Relaxation rate of a birth–death process with stimulated and spontaneous emission

A count n = 0, 1, 2, … rises by one at rate b(n) = (n + 1) (stimulated and spontaneous emission) and falls by one at rate d(n) = 0.25n(n + 2) + 8 min(n, 2) (recombination with an excess partner + service). Bound the generator's gap Δ, with no cut-off on n.

Bounds are rounded outwards (lower ones down, upper ones up), and the constant B in Hardy's inequality is rounded up. Percentages come from the printed bounds.

For any observable f, the differences f(n+1) − f(n) decay under a tridiagonal matrix whose row n is −d(n), a(n) = b(n) + d(n+1), −b(n+1). Constants drop out, so its lowest level is Δ. A positive trial vector with successive ratios v(n) gives Chen's Barta-type bound Δ ≥ inf κ(n), κ = a(n) − d(n)/v(n−1) − b(n+1)v(n).
With v = 1, κ = 0.5n − 0.25 for n ≥ 2, and runs 7.75, 8.25, 0.75, 1.25, 1.75, 2.25, …. Its least value is at n = 2, so Δ ≥ 3/4.
With v = 2, κ = 0.125n² − 0.25n + 5.75 for n ≥ 2, and runs 5.75, 9.625, 5.75, 6.125, 6.75, 7.625, …. Its least value is at n = 0, so Δ ≥ 23/4.

From π(n+1)/π(n) = b(n)/d(n+1), the equilibrium π runs 0.885, 0.101, 0.011, …, with median 0. Hardy's inequality gives Δ ≥ 1/(4B), where B is the largest product of a tail's probability and the resistance Σ1/(πb) between it and the median. From the unrounded π, the largest is 0.115 × 1.13 for n ≥ 1. So Δ ≥ 1/(4 × 0.13) ≥ 1.92.

To force κ ≥ x, take p(n) = b(n+1)v(n) from the pivots p(n) = a(n) − x − b(n)d(n)/p(n−1):
n | b | d | a | p at x = 7, rounded down | at 7.2, up
0 | 1 | 0 | 9.75 | 2.75 | 2.55
1 | 2 | 8.75 | 20 | 6.63 | 5.94
2 | 3 | 18 | 22.75 | 7.6 | 6.46
3 | 4 | 19.75 | 26 | 8.6 | 6.58
4 | 5 | 22 | 29.75 | 9.95 | 5.84
5 | 6 | 24.75 | 34 | – | 1.38
6 | 7 | 28 | 38.75 | – | −110
As p(4) ≥ (3/2)b(5), continue with v = 3/2. Then κ(5 + j) − 7 ≥ (j² + 12j)/12 ≥ 0, so Δ ≥ 7. The pivot −110 shows that a finite block has a level at or below 7.2, so Δ ≤ 7.2.

The same two tests, with x optimized:
pivots kept | tail v | Δ ≥ | Δ ≤ | width over the best upper bound | seconds
2 | 17/8 | 5.77 | 8.26 | 35% | 0.01
4 | 19/10 | 6.77 | 7.47 | 9.8% | 0.02
6 | 11/8 | 7.091 | 7.207 | 1.6% | 0.03
7 | 5/4 | 7.1049 | 7.155 | 0.70% | 0.02
9 | 9/8 | 7.10894 | 7.1162 | 0.10% | 0.03
11 | 11/10 | 7.10917 | 7.10994 | 0.011% | 0.02
13 | 51/50 | 7.10923 | 7.10929 | <0.001% | 0.03

So 7.10923 ≤ Δ ≤ 7.10929, a width of under 0.001% of the upper bound. Hardy reaches 27% of that bound, and v = 2 reaches 81%. The test function n has ⟨b⟩/Var n ≈ 1.13/0.152, about 1.05 times that bound (uncertified).